Casimir bounds for Ni₅Cr₄ as an elongated square pyramid

Sites 1, 2, 3, 4 are Cr³⁺ (s = 3/2); sites 5…9 are Ni²⁺ (s = 1). H = Σ J Sᵢ·Sⱼ over 16 bonds (model values, cm⁻¹):
J = 20 on 1–5, 1–9, 2–6, 2–9, 3–7, 3–9, 4–8, 4–9, 5–8, 6–7
J = 4 on 1–2, 1–4, 2–3, 3–4, 5–6, 7–8
Bound E₀, the lowest of its 62,208 energies, by splitting H into solvable pieces.

Bounds are rounded outwards (lower ones down, upper ones up). Gaps, the slack and its shares come from the printed numbers.

If H is a sum of pieces, E₀ is at least the sum of their lowest eigenvalues. S(A) sums the spins on the sites A, so S(A)² = Σ s(s+1) + 2Σ Sᵢ·Sⱼ. Two such spins of sizes a and b, coupled to c (written a ⊗ b → c), have S(A)·S(B) = [c(c+1) − a(a+1) − b(b+1)]/2. Images are under the 4 symmetries generated by (1 2)(3 4)(5 6)(7 8) and (1 3)(2 4)(5 7)(6 8).

Minimizing each bond, E₀ ≥ −4×4×(3/2)×(3/2 + 1) − 8×20×1×(3/2 + 1) − 2×4×1×(1 + 1) − 2×20×1×(1 + 1) = −556. That would need S₁·S(2,4,5,9) = −2×3.75 − 2×2.5 = −12.5, below its minimum −9.

A star is a site with some of its neighbours. A linear program shares the couplings among stars:
  2 S₁·S(2,4,5,9) ≥ −2×(3/2)×(5 + 1) = −18; likewise S₂·S(1,3,6,9), S₃·S(2,4,7,9) and S₄·S(1,3,8,9)
  18 S₉·S(1,2,3,4) ≥ −18×1×(6 + 1) = −126
  2 S₅·S(1,6,8) ≥ −2×1×(7/2 + 1) = −9; likewise S₆·S(2,5,7), S₇·S(3,6,8) and S₈·S(4,5,7)
  8 S₅·S(1,8) ≥ −8×1×(5/2 + 1) = −28; likewise S₆·S(2,7), S₇·S(3,6) and S₈·S(4,5)
  8 S₁·S₅ ≥ −8×1×(3/2 + 1) = −20; likewise S₂·S₆, S₃·S₇ and S₄·S₈
Pairs in several pieces get their full J: 2×2 = 4 on 1–2, 1–4, 5–6; 2×8 + 2×2 = 20 on 1–5, 5–8; 18 + 2 = 20 on 1–9 (and pairs equivalent by symmetry). So E₀ ≥ −4×18 − 126 − 4×9 − 4×28 − 4×20 = −426. No weights do better: ⟨Sᵢ·Sⱼ⟩ = −2.25 on 1–2, 3–4; −2.5 on 1–4, 1–5, 2–3, 2–6, 3–7, 4–8; −1.75 on 1–9, 2–9, 3–9, 4–9; −1 on 5–6, 5–8, 6–7, 7–8 obeys all such inequalities at this energy. But it makes S(1,4,9)² = 9.5 + 2×(−2.5 − 2×1.75) = −2.5, below its minimum 0.

Adding triangles:
  12 S₉·S(1,2,3,4) ≥ −12×1×(6 + 1) = −84
  2 S₅·S(1,6,8) ≥ −2×1×(7/2 + 1) = −9; likewise S₆·S(2,5,7), S₇·S(3,6,8) and S₈·S(4,5,7)
  2 S(1,2,9)² ≥ 0; likewise S(3,4,9)²
  2 S(1,4,9)² ≥ 0; likewise S(2,3,9)²
  8 S₅·S(1,8) ≥ −8×1×(5/2 + 1) = −28; likewise S₆·S(2,7), S₇·S(3,6) and S₈·S(4,5)
  10 S₁·S₅ ≥ −10×1×(3/2 + 1) = −25; likewise S₂·S₆, S₃·S₇ and S₄·S₈
Pairs in several pieces get their full J: 10 + 8 + 2 = 20 on 1–5; 12 + 2×4 = 20 on 1–9; 2×2 = 4 on 5–6; 2×8 + 2×2 = 20 on 5–8 (and pairs equivalent by symmetry). Subtract the squares' s(s+1) terms, 8×2 + 16×3.75 = 76. So E₀ ≥ −84 − 4×9 − 4×28 − 4×25 − 76 = −408. Bicliques such as S(1,3)·S(2,4,9) gain nothing.

S(A)², S(B)² and S(A)·S(B) commute, so mixed pieces are solvable too, bonded or not:
  2.5 S₉·S(1…8) + 0.4 S(1…8)² is least at 1 ⊗ 3 → 2: 2.5×(−4) + 0.4×12 = −5.2
  4.8 S(5,7)·S(1,3,6,8) + 3.65 S(5,7)² + 0.95 S(1,3,6,8)² is least at 2 ⊗ 5 → 3: 4.8×(−12) + 3.65×6 + 0.95×30 = −7.2 [2 images]
  −3.2 S₅·S(2,4,6,9) + 0.8 S(2,4,6,9)² is least at 1 ⊗ 2 → 3: −3.2×2 + 0.8×6 = −1.6 [4 images]
  13.8 S₉·S(1,2,3,4) + 1.6 S(1,2,3,4)² is least at 1 ⊗ 4 → 3: 13.8×(−5) + 1.6×20 = −37
  −7.2 S(1,5)·S(3,7) + 4 S(1,5)² + 4 S(3,7)² is least at 1/2 ⊗ 1/2 → 1: −7.2×0.25 + 4×0.75 + 4×0.75 = 4.2 [2 images]
  −1.4 S₅·S(4,7,9) + 0.25 S(4,7,9)² is least at 1 ⊗ 5/2 → 7/2: −1.4×2.5 + 0.25×8.75 = −1.3125 [4 images]
  4.8 S₅·S(1,8) + 0.95 S(1,8)² is least at 1 ⊗ 5/2 → 3/2: 4.8×(−3.5) + 0.95×8.75 = −8.4875 [4 images]
  −1.9 S₁·S₃ ≥ −1.9×(3/2)×(3/2) = −4.275; likewise S₂·S₄
Pairs in several pieces get their full J: 3.2 + 0.8 = 4 on 1–2, 1–4; 3.2 + 1.9 + 2×1.6 + 0.8 − 1.9 − 7.2 = 0 on 1–3; 8 + 2×4.8 + 1.6 + 0.8 = 20 on 1–5; 1.9 + 0.8 + 0.5 − 3.2 = 0 on 1–6; 4.8 + 1.6 + 0.8 − 7.2 = 0 on 1–7; 2×1.9 + 0.8 − 1.4 − 3.2 = 0 on 1–8; 13.8 + 2.5 + 2×1.6 + 0.5 = 20 on 1–9; 2×4.8 + 0.8 − 2×3.2 = 4 on 5–6; 7.3 + 1.9 + 0.8 − 2×1.4 − 7.2 = 0 on 5–7; 4×4.8 + 0.8 = 20 on 5–8; 2.5 + 1.6 + 0.5 − 1.4 − 3.2 = 0 on 5–9 (and pairs equivalent by symmetry). Subtract the squares' s(s+1) terms, 48.2×2 + 39×3.75 = 242.65. So E₀ ≥ −5.2 − 2×7.2 − 4×1.6 − 37 + 2×4.2 − 4×1.3125 − 4×8.4875 − 2×4.275 − 242.65 = −345.

Any state's mean energy bounds E₀ from above. A collinear state with 2, 4, 5, 7 down frustrates 1–9, 3–9 and gives −6×30 − 2×20 − 4×9 − 2×4 + 2×30 = −204. In a coupled state Sᵢ acts as gᵢS(A) (projection theorem), with g = 1 at first. Joining A to B adds the energy K times the product S(A)·S(B), where K = Σ J gᵢgⱼ over the bonds between them:
  Align S(1,8) to 5/2: g = 2/5 for s = 1 and 3/5 for s = 3/2.
  Align S(4,5) to 5/2: g = 2/5 for s = 1 and 3/5 for s = 3/2.
  S₃ with S₇, 3/2 ⊗ 1 → 1/2: product (0.75 − 3.75 − 2)/2 = −2.5, K = 20, energy −50; g scales by (3.75 − 2.5)/0.75 = 5/3 and −2/3.
  S(1,8) with S(4,5), 5/2 ⊗ 5/2 → 0: product (0 − 8.75 − 8.75)/2 = −8.75, K = 4×(3/5)×(3/5) + 2×20×(2/5)×(3/5) + 20×(2/5)×(2/5) = 14.24, energy −124.6.
  S₂ with S₆, 3/2 ⊗ 1 → 1/2: product (0.75 − 3.75 − 2)/2 = −2.5, K = 20, energy −50; g scales by (3.75 − 2.5)/0.75 = 5/3 and −2/3.
  S(2,6) with S(3,7), 1/2 ⊗ 1/2 → 1: product (2 − 0.75 − 0.75)/2 = 0.25, K = 4×(5/3)×(5/3) + 20×(−2/3)×(−2/3) = 20, energy 5; g scales by 1/2 and 1/2.
  S(2,3,6,7) with S₉, 1 ⊗ 1 → 0: product (0 − 2 − 2)/2 = −2, K = 2×20×(5/6) = 100/3, energy −200/3.
So E₀ ≤ −2×50 − 124.6 + 5 − 200/3 = −4294/15, with S = 0.

method | certified E₀ | relative gap to −315.52
16 bonds | ≥ −556.00 | 76%
+ 71 stars | ≥ −426.00 | 35%
+ 4 triangles | ≥ −408.00 | 29%
+ 12 bicliques | ≥ −408.00 | 29%
20 pieces as above | ≥ −345.00 | 9.3%
best mixed pieces found (0.2 s) | ≥ −343.35 | 8.8%
SDP, ⟨O†O⟩ ≥ 0 for O linear in the spins (12 moments, <0.1 s) | ≥ −436.00 | 38%
SDP, O quadratic (198 moments, 0.1 s) | ≥ −321.08 | 1.8%
collinear | ≤ −204.00 | 35%
coupled | ≤ −286.26 | 9.3%
matrix-product state (78 multiplets kept, S = 1, 0.9 s) | ≤ −315.52 | 0

Uncertified ⟨Sᵢ·Sⱼ⟩, averaged over images, in the matrix-product state (coupled state in brackets): −0.85 (0.00) on 1–2, −1.09 (−1.23) on 1–4, −2.16 (−2.30) on 1–5, −1.03 (−0.83) on 1–9, −0.59 (0.00) on 5–6, −1.02 (−0.64) on 5–8. The last split's slack, −315.52 + 345 = 29.48, divides among its pieces by how far their means in that state (from unrounded correlations) exceed their minima:
piece | mean | minimum | share with images
−7.2 S(1,5)·S(3,7) + 4 S(1,5)² + 4 S(3,7)² | 9.4 | 4.2 | 35%
−3.2 S₅·S(2,4,6,9) + 0.8 S(2,4,6,9)² | −0.25 | −1.6 | 18%
4.8 S(5,7)·S(1,3,6,8) + 3.65 S(5,7)² + 0.95 S(1,3,6,8)² | −5.2 | −7.2 | 14%
13.8 S₉·S(1,2,3,4) + 1.6 S(1,2,3,4)² | −33.8 | −37 | 11%
−1.4 S₅·S(4,7,9) + 0.25 S(4,7,9)² | −0.68 | −1.3125 | 9%
4.8 S₅·S(1,8) + 0.95 S(1,8)² | −7.98 | −8.4875 | 7%
−1.9 S₁·S₃ | −3.37 | −4.275 | 6%
2.5 S₉·S(1…8) + 0.4 S(1…8)² | −5.07 | −5.2 | <0.5%